An electron in a spherical cavity with a metal wall: local-energy bounds

In effective atomic units, H = −½∇² − 1/(4 − r²) acts in the 3D continuum region r < 2, with ψ = 0 at r = 2. The potential is the attraction to the electron's image in the grounded wall. Bound E, the second level with ℓ = 1, from both sides. Levels are counted within that sector.

Bounds are rounded outwards (lower ones down, upper ones up). Gaps come from the printed numbers.

Put r = 2x and write the radial function as r f(x). On 0 < x < 1,
  Hf = [−(x − x³)f″ − (4 − 4x²)f′ − 2x f]/(8x − 8x³).
The boundary condition is f(1) = 0. Any such f with one simple node and a bounded local energy e = Hf/f is the second eigenfunction of H − e, with eigenvalue 0, so E lies between the extremes of e. The node is put at x = 3/5. For e to stay finite, f needs f′(0) = 0, f″(1) = −3f′(1) and f″(3/5) = −(20/3)f′(3/5).

The simplest choice is f = 1323 − 12600x² + 21622x³ − 12595x⁴ + 2250x⁵ = (1 − x)(3 − 5x)(441 + 1176x − 1799x² + 450x³). Then e = (20559 + 10517x − 8550x²)/(1764 + 6468x − 2492x² − 5396x³ + 1800x⁴), which is least near x = 0.54 and greatest at x = 0, so 6.19 ≤ E ≤ 979/84.

Degree 6 allows:
  f = (1 − x)(3 − 5x)(18 + 48x − x² − 118x³ + 65x⁴) = 54 − 297x² − 106x³ + 1134x⁴ − 1110x⁵ + 325x⁶,
  f′ = −594x − 318x² + 4536x³ − 5550x⁴ + 1950x⁵,
  f″ = −594 − 636x + 13608x² − 22200x³ + 9750x⁴,
  (8x − 8x³)·Hf = 2862x + 1908x² − 34128x³ + 42704x⁴ + 11934x⁵ − 42180x⁶ + 16900x⁷,
  e = (477 + 2067x − 176x² − 1690x³)/(72 + 264x + 188x² − 476x³ − 212x⁴ + 260x⁵).
Expand both polynomials in x^j(1 − x)^(5 − j):
j | numerator | denominator | ratio
0 | 477 | 72 | 6.63
1 | 4452 | 624 | 7.13
2 | 12862 | 1964 | 6.55
3 | 14954 | 2392 | 6.25
4 | 6745 | 816 | 8.27
5 | 678 | 96 | 7.06
The denominators are positive, so f has no other zero and e is a weighted mean of the ratios. Rows 3 and 4 prove 6.25 ≤ E ≤ 8.27. Subdivision sharpens that to 6.62 ≤ E ≤ 7.45, with e least at x = 0.

The next level in the sector is Δ ≈ 7.37 higher. Polynomials that share a numerical solution's node, near x = 0.5907, are fitted to flatten e about its energy. Checked exactly, they give:
degree | lower | upper | gap/Δ | seconds
7 | 6.74 | 7.18 | 0.060 | 0.01
9 | 6.935 | 6.954 | 0.0026 | 0.02
11 | 6.94463 | 6.94515 | 7.1e-5 | 0.03
13 | 6.944897 | 6.944908 | 1.5e-6 | 0.04
16 | 6.9449023111 | 6.9449023208 | 1.3e-9 | 0.07

At E ≈ 6.945 the eigenfunction's series begins 1 − 5.76x² + 11.8x⁴, and f/54 begins 1 − 5.5x² − 1.96x³ + 21x⁴ − 20.6x⁵. The printed f of degree 6 has ⟨r⟩ ≈ 1.070, against 1.079 for the eigenfunction (both uncertified). Its bounds are 0.11 Δ apart, while its mean energy is only 5.2e-4 Δ below E (from unrounded values). With the node held at 3/5, the fit of degree 16 gives only 6.62 ≤ E ≤ 7.40, a gap of 0.11 Δ.

Local-energy bounds on the lowest level at four values of ℓ:
ℓ | lower | upper
0 | 0.8379 | 0.8380
1 | 2.0576 | 2.0577
2 | 3.6242 | 3.6243
3 | 5.5199 | 5.5200
So E lies above the lowest levels of ℓ = 0, 1, 2 and 3.